Raising a lower bound with T1 and T2 operators, a few at a time: one C–C σ bond and one Si–C σ bond of the molecule CC=[SiH]S with its C1–C2 bond stretched to 2.90 Å

The molecule C₂H₆SSi (SMILES CC=[SiH]S, with its heavy atoms numbered from the left), with its C1–C2 bond stretched from 1.50 to 2.90 Å. Bond lengths in Å: C2–Si 1.75. We keep 4 electrons in 4 atom-centred combinations of RHF/cc-pVDZ orbitals, and freeze the other 44. They are 1 = sp(C2→Si), 2 = sp(Si→C2), 3 = sp(C1→C2), 4 = sp(C2→C1).

Let a_p and b_p remove an up and a down electron from orbital p, and E_pq = a_p†a_q + b_p†b_q. Then H = Σ h_pq E_pq + ½ Σ (pq|rs) (E_pq E_rs − δ_qr E_ps) is defined by these rounded integrals, with h_pq = h_qp and (pq|rs) = (qp|rs) = (rs|pq). Any others are set to zero. That can drop small repulsion integrals, apart from their mean field, which we add to h. With that and the rounding, this H is only a model of the active space. Energies are in millihartree.
h11 = −1771, h22 = −1193, h33 = −984, h44 = −1512, h12 = −418, h13 = −1, h14 = −71, h23 = −3, h24 = 24, h34 = −43
(11|11) = 803, (11|22) = 417, (11|33) = 200, (11|44) = 541, (22|22) = 476, (22|33) = 156, (22|44) = 309, (33|33) = 571, (33|44) = 252, (44|44) = 581
(12|12) = 14, (14|14) = 54, (24|24) = 15, (34|34) = 8
(11|12) = 17, (11|13) = 5, (11|14) = −17, (11|23) = −5, (11|34) = −23, (22|12) = 29, (22|13) = 4, (22|14) = −16, (22|23) = −9, (22|24) = −30, (22|34) = −2, (33|12) = 4, (33|14) = 12, (33|23) = 2, (33|24) = 16, (33|34) = −19, (44|12) = 3, (44|14) = 19, (44|23) = −2, (44|24) = 27, (44|34) = −16
(12|24) = −4, (13|14) = −6, (14|23) = 3, (14|24) = 8, (23|24) = 3

E₀ is the lowest energy of this finite-basis H for N↑ = 2 up and N↓ = 2 down electrons. Write u_p = a_p†a_p and d_p = b_p†b_p for the occupations. ⟨H⟩ is linear in the moments, the expectation values of normal-ordered products, which make up the reduced density matrices (RDMs). As H is real, we can take the state to be real, so that a product and its adjoint have the same moment. We also average every state over exchanging up and down, so that ⟨d1⟩ = ⟨u1⟩ and so on. Minimizing ⟨H⟩ over all values of the moments that meet a chosen set of necessary conditions is a semidefinite program, and gives a lower bound (the variational 2-RDM method, or bootstrap).

The N-representability conditions that we impose are:
- Sum rules: ⟨(N↑ − 2)X⟩ = ⟨(N↓ − 2)X⟩ = 0, where X is 1, a_p†a_q or b_p†b_q.
- The square O†O has ⟨O†O⟩ ≥ 0 for every real combination O of the operators in a chosen basis, so that their moment matrix ⟨A†B⟩ is positive semidefinite. It has a block for each way of changing N↑ and N↓, up to exchanging them: a†a (with b†b and 1), a†b, aa, ba, a†a†, a†b†, a and a†. Complete blocks give the P (pair), Q (hole pair) and G (particle–hole) conditions.

For a cubic operator O, the three-body terms cancel in the anticommutator {O†, O} = O†O + OO†, which we take as its square. So ⟨{O†, O}⟩ ≥ 0 is one more condition on the same moments (Erdahl). Cubic operators in the basis get blocks of their own, with entries ⟨{A†, B}⟩. The blocks are a†aa (with b†ba) and b†aa, which if complete give the T2 condition, and aaa and baa, which give T1.

This H is small enough to diagonalize, so we do that first. To make a trial state, we take the main kets of the exact lowest state, and optimize and round their amplitudes. This trial state, which we don't normalize, gives an upper bound. In its kets, pq creates the singlet pair a_p†b_q† + a_q†b_p†, and pp creates a_p†b_p†.
ψ = 500|11 34⟩ + 472|12 34⟩ + 329|22 34⟩ + 237|12 44⟩ + 231|11 33⟩ + 230|11 44⟩ + 187|22 44⟩ + 178|12 33⟩ + 103|22 33⟩ − 94|11 23⟩ + 61|13 22⟩ − 31|11 24⟩ + 21|14 22⟩ − 13|33 44⟩ + 10|14 23⟩ − 8|23 44⟩ + 8|24 33⟩ + 6|14 33⟩ − 5|11 22⟩
Its energy is U ≈ −4381.128, and its correlation energy, counted from the determinant of its most occupied natural orbitals, is 72. The orbitals hold 1.19, 0.83, 0.96 and 1.02 electrons. By the gap we mean U minus the lower bound, and by a gain or loss a rise or fall of the lower bound. We also use E₀ to judge our progress and decide when to stop.

We start with every linear and quadratic operator in the basis. The bound is then −4382.097.

At each step we look for single operators or small groups that would rule out the current minimizer, and shortlist them, mainly by cheap estimates that use ψ. We try each candidate by solving again, and keep the one that raises the bound most per operator. Those that we show or work through are picked afterwards: the winner, and a sample that favours large gains and violations. Choices are made before rounding, and ties or very near ties are broken arbitrarily. Gains, losses and computed bounds follow from the rounded gaps, so a very small gain or loss shows as zero. Moments, matrix entries, weights and other diagnostics are each rounded from unrounded values, so they can disagree in the last digits, or show as zero when small. Numbers are computed in floating point unless they are called proved. Proved bounds are rounded outwards, and the windows between them come from the printed numbers, as do percentages. By the minimizer we mean the optimal moments, taken near their analytic centre if they aren't unique.

The dual solution is a certificate: it writes ⟨H⟩ as the bound plus nonnegative terms, such as weighted squares. A term's slack is its value in ψ, so the slacks add up to the gap and show where the bound, or ψ, falls short. In a tight certificate, an operator's square can therefore have a large weight only if the operator nearly annihilates ψ. A certificate's split into squares isn't unique, so squares that we quote in different places can come from different splits.

Step 1. The gap is 0.969. We try 24 candidates, and show 4.
Terms with most slack, taking at most one from each block: the square of u3 + d3 + 0.33 u4 − 1.57 + … with weight 496 has 0.25; the square of a1†b1 + 0.5 a2†b2 + 0.31 a2†b1 − 0.25 a1†b2 + … with weight 315 has 0.10.
Gains from some candidates: b1†a3a1, b2†a3a2, b3†a4a2, b4†a2a1 and b4†a4a3 → 0.175; b1†a4a2, b3†a2a1 and b4†a3a1 → 0.010; b1a2a1, b1a3a1, b2a3a2, b3a4a2 and b3a4a3 → 0.073; b4a2a1, b3a3a1, b2a4a1, b1a4a2 and b4a4a3 → 0.175.
A larger group can help where its members can't. So when progress is slow, we may also add many of a block's operators at once, and repeatedly drop those that the certificate needs least. Of the groups along the way that are small enough for one step (never over 14) and keep over 15% of the gain that the pruning starts with, we take the one that gains most per operator. Blocks that are hardly violated or lack fewer than four operators are left out. A dash means that the operators added gain too little to be worth pruning, or that pruning left no such group. In block a†aa the pruning starts from only 64 of the missing operators.
block | lowest eigenvalue if complete | missing operators | gain from all | group left by pruning | its gain | per operator
a†aa | −0.0032 | 88 | 0.966 | a2†a3a1, u3a4, b1†b4a1, d1a4, b2†b4a2, b2†b1a3, d2a4, b3†b2a1, b3†b4a1, b3†b1a2, d3a3, d3a4, b4†b3a3, d4a4 | 0.197 | 0.014
b†aa | −0.0020 | 24 | 0.862 | b1†a2a1, b1†a3a1, b1†a4a1, b1†a3a2, b1†a4a2, b3†a2a1, b3†a4a1, b3†a4a2, b4†a2a1, b4†a3a1, b4†a4a1, b4†a4a2 | 0.684 | 0.057
baa | −0.0020 | 24 | 0.862 | b1a3a1, b3a3a1, b4a3a1, b1a4a1, b1a3a2, b3a3a2, b4a3a2, b1a4a2, b4a4a2, b1a4a3, b3a4a3, b4a4a3 | 0.684 | 0.057
We keep b1†a2a1, b1†a3a1, b1†a4a1, b1†a3a2, b1†a4a2, b3†a2a1, b3†a4a1, b3†a4a2, b4†a2a1, b4†a3a1, b4†a4a1 and b4†a4a2.

If a square averages to −v at the minimizer, forcing it up to zero should raise the bound by about kv²/2, where k is its stiffness. A new operator often gains more than that, since it allows other squares too. One extra solve gives the stiffness of every square: 1/k = gᵀ(∇²Φ)⁻¹g, where g is the gradient of that average with respect to the independent moments, and Φ = −μ Σ log det is the interior-point solver's barrier, summed over the blocks and scalar inequalities, at the central path's point with μ = gap/200.

Step 2. The gap is 0.285. We try 14 candidates, and show 7.
Slack in each block or other part of the certificate, leaving out any that rounds to zero: a†a 0.147, a†b 0.056, ba 0.029, a†b† 0.033, b†aa 0.020.
The minimizer has ⟨u2d4⟩ = 0.2188 (0.2179 in ψ). For A = b2†a4a2, B = b1†a4a1, C = b3†a4a1 and D = b4†a4a1,
⟨{A†, A}⟩ = ⟨u2⟩ + ⟨u2u4⟩ − ⟨u2d2⟩ − ⟨u2d4⟩ = 0.26843
⟨{A†, B}⟩ = −⟨a1†b2†b1a2⟩ = −0.269573, ⟨{B†, B}⟩ = ⟨u1⟩ + ⟨u1u4⟩ − ⟨u1d1⟩ − ⟨u1d4⟩ = 0.27709
⟨{A†, C}⟩ = −⟨a1†b2†b3a2⟩ = 0.01878, ⟨{B†, C}⟩ = ⟨a1†a3⟩ − ⟨d1a1†a3⟩ − ⟨d4a1†a3⟩ = −0.00611, ⟨{C†, C}⟩ = ⟨u3⟩ + ⟨u1u4⟩ − ⟨u1d3⟩ − ⟨u3d4⟩ = 0.0776
⟨{A†, D}⟩ = −⟨a1†b2†b4a2⟩ = 0.02359, ⟨{B†, D}⟩ = ⟨a1†a4⟩ − ⟨d1a1†a4⟩ − ⟨d4a1†a4⟩ = 0.00682, ⟨{C†, D}⟩ = ⟨a3†a4⟩ − ⟨d1a3†a4⟩ − ⟨d4a3†a4⟩ = −0.0565, ⟨{D†, D}⟩ = ⟨u4⟩ + ⟨u1u4⟩ − ⟨u1d4⟩ − ⟨u4d4⟩ = 0.415
So O = A + 0.97B − 0.24C − 0.1D has ⟨{O†, O}⟩ = −0.00013, against 0.000061 in ψ.
Adding b2†a4a2 would give the enlarged matrix the lowest eigenvalue −0.00021, whose eigenvector's square has stiffness 550000, which suggests a gain of 0.012. It gains 0.019.
Other candidates:
add | lowest eigenvector of the enlarged matrix | eigenvalue −v | eigenvector's square in ψ | k | kv²/2 | gain
b1†a4a3 | 0.8 b1†a4a3 + 0.4 b4†a3a1 + 0.4 b3†a4a1 + 0.2 b1†a3a2 + … | −0.00047 | 0.000020 | 260000 | 0.029 | 0.049
b2†a2a1 | 0.8 b2†a2a1 + 0.4 b3†a2a1 − 0.3 b4†a3a1 + 0.2 b4†a2a1 + … | −0.00015 | 0.000005 | 480000 | 0.005 | 0.008
b2†a3a1 | 0.5 b2†a3a1 + 0.5 b1†a3a2 − 0.5 b4†a2a1 − 0.4 b3†a2a1 + … | −0.00065 | 0.000045 | 85000 | 0.018 | 0.015
b2†a3a2 | 0.6 b1†a3a1 + 0.6 b4†a2a1 + 0.6 b2†a3a2 + 0.07 b4†a3a1 + … | −0.00010 | 0.000037 | 590000 | 0.003 | 0.005
b3†a3a1 | 0.7 b3†a2a1 − 0.4 b3†a3a1 − 0.4 b4†a4a1 + 0.3 b4†a2a1 + … | −0.00027 | 0.000004 | 89000 | 0.003 | 0.007
b3†a4a3 | 0.8 b3†a4a3 + 0.4 b4†a3a1 + 0.3 b3†a4a1 + 0.2 b4†a2a1 + … | −0.00013 | 0.000015 | 160000 | 0.001 | 0.006
We keep b1†a4a3, which takes two electrons from sp(C1→C2) and sp(C2→C1) and puts one into sp(C2→Si). To see why b1†a4a3 and b1†a3a2 go together, note that (b1†a4a3)†|11 23⟩ = (b1†a3a2)†|11 34⟩. These kets have amplitudes −94 and 500 in ψ, so they cancel in the adjoint of b1†a4a3 + 0.19 b1†a3a2. Its square averages to 0.0018 in ψ, against 0.0052 for b1†a4a3 alone. The new certificate has b1†a4a3 in the square of b1†a4a3 + 0.13 b1†a3a2 + 0.1 b3†a4a1 − 0.09 b1†a3a1 + …, with weight 364, and its cross terms with b1†a4a3 supply −62 of the coefficient −68 of ⟨d1a1†a4⟩ in ⟨H⟩.

Step 3. The gap is 0.236. We try 15 candidates, and show 6.
The minimizer has ⟨a1†b2†b3a4⟩ = 0.0044 (0.0039 in ψ; coefficient 12 in ⟨H⟩, counting every term with this moment). For A = b1†a3a1, B = b2†a3a2, C = b4†a2a1 and D = b3†a4a2,
⟨{A†, A}⟩ = ⟨u1⟩ + ⟨u1u3⟩ − ⟨u1d1⟩ − ⟨u1d3⟩ = 0.26450
⟨{A†, B}⟩ = −⟨a1†b2†b1a2⟩ = −0.269501, ⟨{B†, B}⟩ = ⟨u2⟩ + ⟨u2u3⟩ − ⟨u2d2⟩ − ⟨u2d3⟩ = 0.27525
⟨{A†, C}⟩ = −⟨a1†b2†b3a4⟩ = −0.00439, ⟨{B†, C}⟩ = ⟨a1†b2†b4a3⟩ = 0.00503, ⟨{C†, C}⟩ = ⟨u4⟩ + ⟨u1u2⟩ − ⟨u1d4⟩ − ⟨u2d4⟩ = 0.0065
⟨{A†, D}⟩ = 0, ⟨{B†, D}⟩ = −⟨a2†b4†b3a3⟩ = 0.00711, ⟨{C†, D}⟩ = ⟨a1†b3†b4a4⟩ = 0.0182, ⟨{D†, D}⟩ = ⟨u3⟩ + ⟨u2u4⟩ − ⟨u2d3⟩ − ⟨u3d4⟩ = 0.0918
So O = A + 0.98B + 0.3C − 0.13D has ⟨{O†, O}⟩ = −0.00014, against 0.000056 in ψ.
Adding b2†a3a2 would give eigenvalue −0.00013 and stiffness 880000, so we expect 0.007. It gains 0.010.
Other candidates:
add | eigenvector | −v | in ψ | k | kv²/2 | gain
b2†a2a1 | 0.7 b2†a2a1 + 0.5 b3†a2a1 + 0.3 b4†a2a1 − 0.3 b4†a3a1 + … | −0.00025 | 0.000006 | 460000 | 0.014 | 0.019
b2†a3a1 | 0.5 b3†a2a1 + 0.5 b2†a3a1 + 0.5 b1†a3a2 − 0.3 b4†a2a1 + … | −0.00042 | 0.000056 | 230000 | 0.020 | 0.018
b2†a4a1 | 0.5 b1†a4a2 − 0.5 b3†a2a1 + 0.5 b2†a4a1 − 0.4 b4†a2a1 + … | −0.00043 | 0.000022 | 240000 | 0.022 | 0.030
b4†a3a2 | 0.8 b3†a4a2 + 0.4 b4†a3a2 + 0.3 b4†a4a1 + 0.2 b1†a2a1 + … | −0.00021 | 0.000015 | 710000 | 0.016 | 0.016
b4†a4a3 | 0.7 b4†a4a3 − 0.6 b4†a3a1 − 0.2 b3†a4a1 + 0.2 b4†a4a2 + … | −0.00012 | 0.000014 | 310000 | 0.002 | 0.008
We keep b2†a4a1, which takes two electrons from sp(C2→Si) and sp(C2→C1) and puts one into sp(Si→C2).

Step 4. The gap is 0.206. We try 15 candidates, and show 8.
Terms with most slack: the square of u2 + d2 + 0.7 u3 − 2.08 + … with weight 419 has 0.05; the square of a4†b4† + 0.5 a3†b3† + 0.42 a1†b4† + 0.42 a4†b1† + … with weight 107 has 0.038; the square of b3a3 + 0.78 b4a4 − 0.39 b4a3 − 0.39 b3a4 + … with weight 80 has 0.024.
The minimizer has ⟨d3a1†a4⟩ = 0.03379 (0.03401 in ψ; coefficient 48 in ⟨H⟩). For A = b3†a2a1, B = b3†a4a2, C = b3†a3a1 and D = b4†a4a2,
⟨{A†, A}⟩ = ⟨u3⟩ + ⟨u1u2⟩ − ⟨u1d3⟩ − ⟨u2d3⟩ = 0.000881
⟨{A†, B}⟩ = −⟨u2a1†a4⟩ + ⟨d3a1†a4⟩ = −0.004417, ⟨{B†, B}⟩ = ⟨u3⟩ + ⟨u2u4⟩ − ⟨u2d3⟩ − ⟨u3d4⟩ = 0.09183
⟨{A†, C}⟩ = ⟨u1a2†a3⟩ − ⟨d3a2†a3⟩ = −0.009620, ⟨{B†, C}⟩ = ⟨a1†a3†a4a2⟩ = 0.19196, ⟨{C†, C}⟩ = ⟨u3⟩ + ⟨u1u3⟩ − ⟨u1d3⟩ − ⟨u3d3⟩ = 0.40784
⟨{A†, D}⟩ = ⟨a1†b4†b3a4⟩ = 0.01428, ⟨{B†, D}⟩ = ⟨a3†a4⟩ − ⟨d2a3†a4⟩ − ⟨d4a3†a4⟩ = 0.01497, ⟨{C†, D}⟩ = 0, ⟨{D†, D}⟩ = ⟨u4⟩ + ⟨u2u4⟩ − ⟨u2d4⟩ − ⟨u4d4⟩ = 0.404
So O = A + 0.43B − 0.18C − 0.05D has ⟨{O†, O}⟩ = −0.000038, against 0.00012 in ψ.
Adding b3†a3a1 would give eigenvalue −0.00028 and stiffness 210000, so we expect 0.008. It gains 0.016.
Other candidates:
add | eigenvector | −v | in ψ | k | kv²/2 | gain
b2†a3a1 | 0.6 b2†a3a1 + 0.5 b3†a2a1 + 0.5 b1†a3a2 − 0.2 b1†a4a3 + … | −0.00028 | 0.000017 | 340000 | 0.013 | 0.029
b2†a3a1, b2†a4a2 | 0.5 b2†a3a1 + 0.5 b1†a4a1 + 0.4 b1†a3a2 + 0.4 b2†a4a2 + … | −0.00045 | 0.000013 | 270000 | 0.027 | 0.037
b2†a3a1, b3†a3a1, b4†a3a2 | 0.5 b3†a2a1 − 0.4 b4†a4a1 − 0.4 b3†a3a1 + 0.4 b2†a3a1 + … | −0.00059 | 0.000014 | 150000 | 0.026 | 0.060
b2†a3a2 | 0.5 b2†a3a2 + 0.5 b1†a3a1 + 0.5 b1†a4a2 + 0.5 b2†a4a1 + … | −0.00035 | 0.000020 | 360000 | 0.022 | 0.025
b3†a3a2 | 0.6 b4†a3a1 + 0.5 b3†a3a2 + 0.3 b3†a4a1 + 0.3 b4†a4a2 + … | −0.00037 | 0.000010 | 260000 | 0.018 | 0.030
b4†a3a2 | 0.8 b3†a4a2 + 0.4 b4†a3a2 + 0.3 b4†a4a1 + 0.2 b3†a4a1 + … | −0.00020 | 0.000011 | 790000 | 0.016 | 0.022
b4†a4a3 | 0.7 b4†a4a3 − 0.5 b4†a3a1 − 0.2 b2†a4a1 − 0.2 b1†a4a2 + … | −0.00014 | 0.000004 | 430000 | 0.004 | 0.015
We keep b3†a3a2, which takes two electrons from sp(Si→C2) and sp(C1→C2) and puts one into sp(C1→C2). Note that (b4†a3a1)†|12 44⟩ = −(b3†a3a2)†|11 34⟩. These kets have amplitudes 237 and 500 in ψ, so they cancel in the adjoint of b4†a3a1 + 0.47 b3†a3a2. Its square averages to 0.0059 in ψ, against 0.10 for b4†a3a1 alone. The new certificate has b3†a3a2 in the square of b1†a4a3 + 0.8 b4†a3a1 + 0.47 b3†a4a1 + 0.21 b3†a3a2 + 0.19 b3†a4a2 + …, with weight 201, and its cross terms with b3†a3a2 supply −16 of the coefficient −76 of ⟨d3a3†a4⟩ in ⟨H⟩.

Step 5. The gap is 0.176. We try 14 candidates, and show 7.
Slack by part: a†a 0.064, a†b 0.025, ba 0.032, a†b† 0.043, b†aa 0.012.
The minimizer has ⟨d3a2†a3⟩ = −0.01967 (−0.01944 in ψ; coefficient 8 in ⟨H⟩). For A = b3†a4a3, B = b3†a2a1, C = b3†a4a2 and D = b3†a4a1,
⟨{A†, A}⟩ = ⟨u3⟩ + ⟨u3u4⟩ − ⟨u3d3⟩ − ⟨u3d4⟩ = 0.006516
⟨{A†, B}⟩ = ⟨a1†a2†a4a3⟩ = 0.000751, ⟨{B†, B}⟩ = ⟨u3⟩ + ⟨u1u2⟩ − ⟨u1d3⟩ − ⟨u2d3⟩ = 0.000873
⟨{A†, C}⟩ = ⟨u4a2†a3⟩ − ⟨d3a2†a3⟩ = 0.015925, ⟨{B†, C}⟩ = −⟨u2a1†a4⟩ + ⟨d3a1†a4⟩ = −0.00438, ⟨{C†, C}⟩ = ⟨u3⟩ + ⟨u2u4⟩ − ⟨u2d3⟩ − ⟨u3d4⟩ = 0.09162
⟨{A†, D}⟩ = ⟨u4a1†a3⟩ − ⟨d3a1†a3⟩ = −0.01272, ⟨{B†, D}⟩ = ⟨u1a2†a4⟩ − ⟨d3a2†a4⟩ = −0.00688, ⟨{C†, D}⟩ = ⟨u4a1†a2⟩ − ⟨d3a1†a2⟩ = 0.02029, ⟨{D†, D}⟩ = ⟨u3⟩ + ⟨u1u4⟩ − ⟨u1d3⟩ − ⟨u3d4⟩ = 0.0778
So O = A − 0.9B − 0.25C + 0.15D has ⟨{O†, O}⟩ = −0.000066, against 0.000046 in ψ.
Adding b3†a4a3 would give eigenvalue −0.00014 and stiffness 120000, so we expect 0.001. It gains 0.016.
Other candidates:
add | eigenvector | −v | in ψ | k | kv²/2 | gain
b2†a2a1 | 0.7 b2†a2a1 + 0.3 b4†a2a1 − 0.3 b3†a3a2 − 0.3 b4†a3a1 + … | −0.00025 | 0.000008 | 170000 | 0.005 | 0.009
b2†a4a2 | 0.6 b2†a4a2 + 0.4 b1†a4a1 − 0.4 b1†a4a2 − 0.4 b2†a4a1 + … | −0.00022 | 0.000010 | 99000 | 0.002 | 0.011
b2†a4a3 | 0.7 b2†a4a3 + 0.4 b3†a4a2 − 0.3 b2†a4a1 + 0.2 b1†a4a3 + … | −0.000072 | 0.0000082 | 460000 | 0.001 | 0.003
b3†a3a1 | 0.6 b3†a2a1 − 0.5 b3†a3a1 − 0.4 b1†a2a1 − 0.4 b4†a4a1 + … | −0.00024 | 0.000005 | 220000 | 0.006 | 0.010
b4†a3a2 | 0.6 b4†a2a1 − 0.5 b3†a2a1 + 0.4 b4†a3a2 − 0.4 b1†a2a1 + … | −0.000055 | 0.0000086 | 710000 | 0.001 | 0.002
b4†a4a3 | 0.8 b4†a4a3 + 0.4 b4†a4a2 + 0.3 b3†a3a2 − 0.2 b4†a3a1 + … | −0.00018 | 0.000004 | 310000 | 0.005 | 0.014
We keep b3†a4a3, which takes two electrons from sp(C1→C2) and sp(C2→C1) and puts one into sp(C1→C2).

Step 6. The gap is 0.160. We try 14 candidates.
As a check, we then solve for each operator not yet in block b†aa, with these gains: b2†a2a1 → 0.007; b2†a3a1 → 0.011; b2†a3a2 → 0.009; b2†a4a2 → 0.007; b2†a4a3 → 0.003; b3†a3a1 → 0.009; b4†a3a2 → 0.003; b4†a4a3 → 0.017.
The best of these is also the best of our candidates. We keep b4†a4a3, which takes two electrons from sp(C1→C2) and sp(C2→C1) and puts one into sp(C2→C1).

Step 7. The gap is 0.143. We try 8 candidates, and show 7.
add | eigenvector | −v | in ψ | k | kv²/2 | gain
b2†a2a1 | 0.6 b2†a2a1 + 0.5 b4†a3a1 + 0.4 b4†a2a1 + 0.2 b3†a4a1 + … | −0.00011 | 0.000008 | 180000 | 0.001 | 0.006
b2†a3a1 | 0.6 b2†a3a1 + 0.5 b1†a3a2 − 0.4 b1†a2a1 + 0.2 b1†a3a1 + … | −0.00017 | 0.000011 | 300000 | 0.004 | 0.007
b2†a3a2 | 0.6 b1†a3a1 + 0.5 b2†a3a2 + 0.4 b4†a4a3 − 0.4 b3†a4a3 + … | −0.00013 | 0.000004 | 540000 | 0.005 | 0.007
b2†a4a2 | 0.6 b2†a4a2 + 0.4 b1†a4a1 − 0.4 b1†a4a2 − 0.3 b2†a4a1 + … | −0.00023 | 0.000006 | 150000 | 0.004 | 0.008
b2†a4a3 | 0.7 b2†a4a3 − 0.3 b4†a4a3 − 0.3 b1†a4a2 + 0.3 b4†a2a1 + … | −0.000074 | 0.0000085 | 860000 | 0.002 | 0.007
b3†a3a1 | 0.5 b3†a3a1 − 0.4 b4†a2a1 + 0.4 b4†a4a1 + 0.4 b1†a2a1 + … | −0.000044 | 0.0000054 | 820000 | 0.001 | 0.003
b4†a3a2 | 0.4 b1†a2a1 − 0.4 b3†a4a2 − 0.3 b4†a3a2 + 0.3 b3†a2a1 + … | −0.000041 | 0.0000071 | 1300000 | 0.001 | 0.004
We keep b2†a4a2, which takes two electrons from sp(Si→C2) and sp(C2→C1) and puts one into sp(Si→C2). Note that b2†a4a2|12 34⟩ = −b1†a4a1|12 34⟩ and b2†a4a2|14 23⟩ = b1†a4a1|12 34⟩. In ψ, |12 34⟩ and |14 23⟩ have amplitudes 472 and 10, so they cancel in b2†a4a2 + 0.98 b1†a4a1. Its square averages to 0.0064 in ψ, against 0.27 for b2†a4a2 alone. The new certificate has b2†a4a2 in the square of b2†a4a2 + 0.99 b1†a4a1 − 0.83 b4†a3a1 − 0.5 b3†a4a1 + …, with weight 76.

Step 8. The gap is 0.135. We try 7 candidates, and show 6.
Terms with most slack: the square of a4†b4† + 0.51 a3†b3† + 0.51 a1†b4† + 0.51 a4†b1† + … with weight 115 has 0.047; the square of u2 + d2 + 0.68 u3 − 2.03 + … with weight 417 has 0.045; the square of b3a3 + 0.81 b4a4 − 0.4 b4a3 − 0.4 b3a4 + … with weight 96 has 0.025.
add | eigenvector | −v | in ψ | k | kv²/2 | gain
b2†a2a1 | 0.7 b2†a2a1 + 0.5 b1†a2a1 + 0.4 b4†a2a1 + 0.2 b2†a4a1 + … | −0.000062 | 0.0000021 | 1400000 | 0.003 | 0.006
b2†a3a1 | 0.5 b2†a3a1 + 0.5 b1†a3a2 − 0.5 b3†a2a1 − 0.3 b1†a2a1 + … | −0.000043 | 0.0000081 | 970000 | 0.001 | 0.006
b2†a3a2 | 0.5 b4†a4a3 + 0.5 b1†a4a3 + 0.5 b2†a3a2 + 0.5 b1†a3a1 + … | −0.000024 | 0.0000017 | 680000 | <0.001 | 0.002
b2†a4a3 | 0.7 b2†a4a3 − 0.5 b1†a4a3 − 0.3 b4†a4a3 + 0.3 b4†a2a1 + … | −0.000058 | 0.0000021 | 2100000 | 0.004 | 0.008
b2†a4a3, b4†a3a2 | 0.7 b2†a4a3 − 0.4 b3†a4a2 − 0.4 b4†a3a2 − 0.3 b1†a4a3 + … | −0.00013 | 0.000006 | 500000 | 0.004 | 0.019
b4†a3a2 | 0.4 b3†a4a2 + 0.4 b4†a3a2 + 0.4 b1†a4a2 − 0.3 b4†a3a1 + … | −0.000056 | 0.0000074 | 2100000 | 0.003 | 0.006
We keep b2†a4a3 and b4†a3a2. Note that (b4†a3a2)†|11 44⟩ = −(b3†a4a2)†|11 33⟩. These kets have amplitudes 230 and 231 in ψ, so they cancel in the adjoint of b4†a3a2 + b3†a4a2. Its square averages to 0.0094 in ψ, against 0.080 for b4†a3a2 alone. The new certificate has b4†a3a2 in the square of b3†a4a2 + 0.82 b4†a3a2 + 0.81 b1†a4a2 + 0.75 b1†a4a3 + …, with weight 90.

Step 9. The gap is 0.116. We try 6 candidates, and show 4.
Slack by part: a†a 0.047, a†b 0.003, ba 0.008, a†b† 0.050, b†aa 0.008.
add | eigenvector | −v | in ψ | k | kv²/2 | gain
b2†a2a1 | 0.6 b2†a2a1 − 0.5 b3†a4a2 + 0.3 b2†a4a1 − 0.3 b2†a4a3 + … | −0.000029 | 0.0000060 | 6000000 | 0.003 | 0.005
b2†a3a1 | 0.5 b1†a3a2 + 0.5 b2†a3a1 + 0.4 b1†a4a3 + 0.4 b4†a4a3 + … | −0.000040 | 0.0000080 | 2500000 | 0.002 | 0.007
b2†a3a2 | 0.6 b4†a4a3 + 0.5 b1†a3a1 + 0.5 b2†a3a2 − 0.1 b1†a4a2 + … | −0.000065 | 0.0000007 | 550000 | 0.001 | 0.003
b3†a3a1 | 0.5 b3†a3a1 − 0.4 b2†a4a1 − 0.4 b3†a4a2 − 0.4 b1†a4a2 + … | −0.000018 | 0.0000043 | 4000000 | 0.001 | 0.002
We keep b2†a3a1, which takes two electrons from sp(C2→Si) and sp(C1→C2) and puts one into sp(Si→C2).

With 21 operators added, the bound is −4381.237 and the gap is 0.109. We stop here, after trying two more steps and undoing them, because they gain little per operator. The first one's best candidate, b2†a3a2, would gain only 0.001. Adding many operators at once and pruning them gives no better small group.

To judge what completing one block would gain, we can add up kv²/2 over the negative eigenvectors that it would have at the last minimizer:
block | lowest eigenvalue | Σ kv²/2 | gain
a†aa | −0.00058 | 0.17 | 0.106
b†aa | −0.000027 | 0.001 | 0.002
aaa | 0 | 0 | 0.000
baa | −0.000027 | 0.001 | 0.002
Completing every cubic block would leave a gap of 0.003.

The sum-of-squares certificate for the conditions that we chose, rounded to rational numbers and verified in exact arithmetic, proves E₀ ≥ −4381.237. These are some of its main squares:
weight | operator | slack
439 | b3†a2a1 − 0.55 b4†a4a3 − 0.38 b1†a4a3 + 0.3 b2†a4a3 + … | 0.001
292 | b1†a4a3 + 0.41 b1†a3a2 − 0.38 b2†a4a3 + 0.31 b2†a3a1 + … | 0.002
229 | b1†a2a1 − 0.42 b4†a4a3 + 0.42 b4†a2a1 − 0.33 b2†a3a1 + … | 0.003
171 | b4†a4a3 − 0.57 b3†a4a2 − 0.5 b4†a3a1 − 0.45 b1†a4a2 + … | 0.001
149 | b2†a4a2 + 0.92 b1†a4a1 − 0.45 b3†a4a1 − 0.41 b4†a3a1 + … | 0.001
72 | b3†a4a2 + 0.62 b1†a4a2 + 0.55 b2†a4a1 + 0.47 b4†a3a2 + … | 0.001
Note that b3†a4a1|11 44⟩ = −b4†a3a1|11 33⟩. These kets have amplitudes 230 and 231 in ψ, so they cancel in b3†a4a1 + b4†a3a1. Its square averages to 0.012 in ψ, against 0.078 for b3†a4a1 alone.

With the trial state, we have proved −4381.237 ≤ E₀ ≤ −4381.127, a window of 0.110, or 0.15% of ψ's correlation energy. Our earlier diagonalization gave E₀ ≈ −4381.131, so the lower bound is off by 0.106 and the upper by 0.004.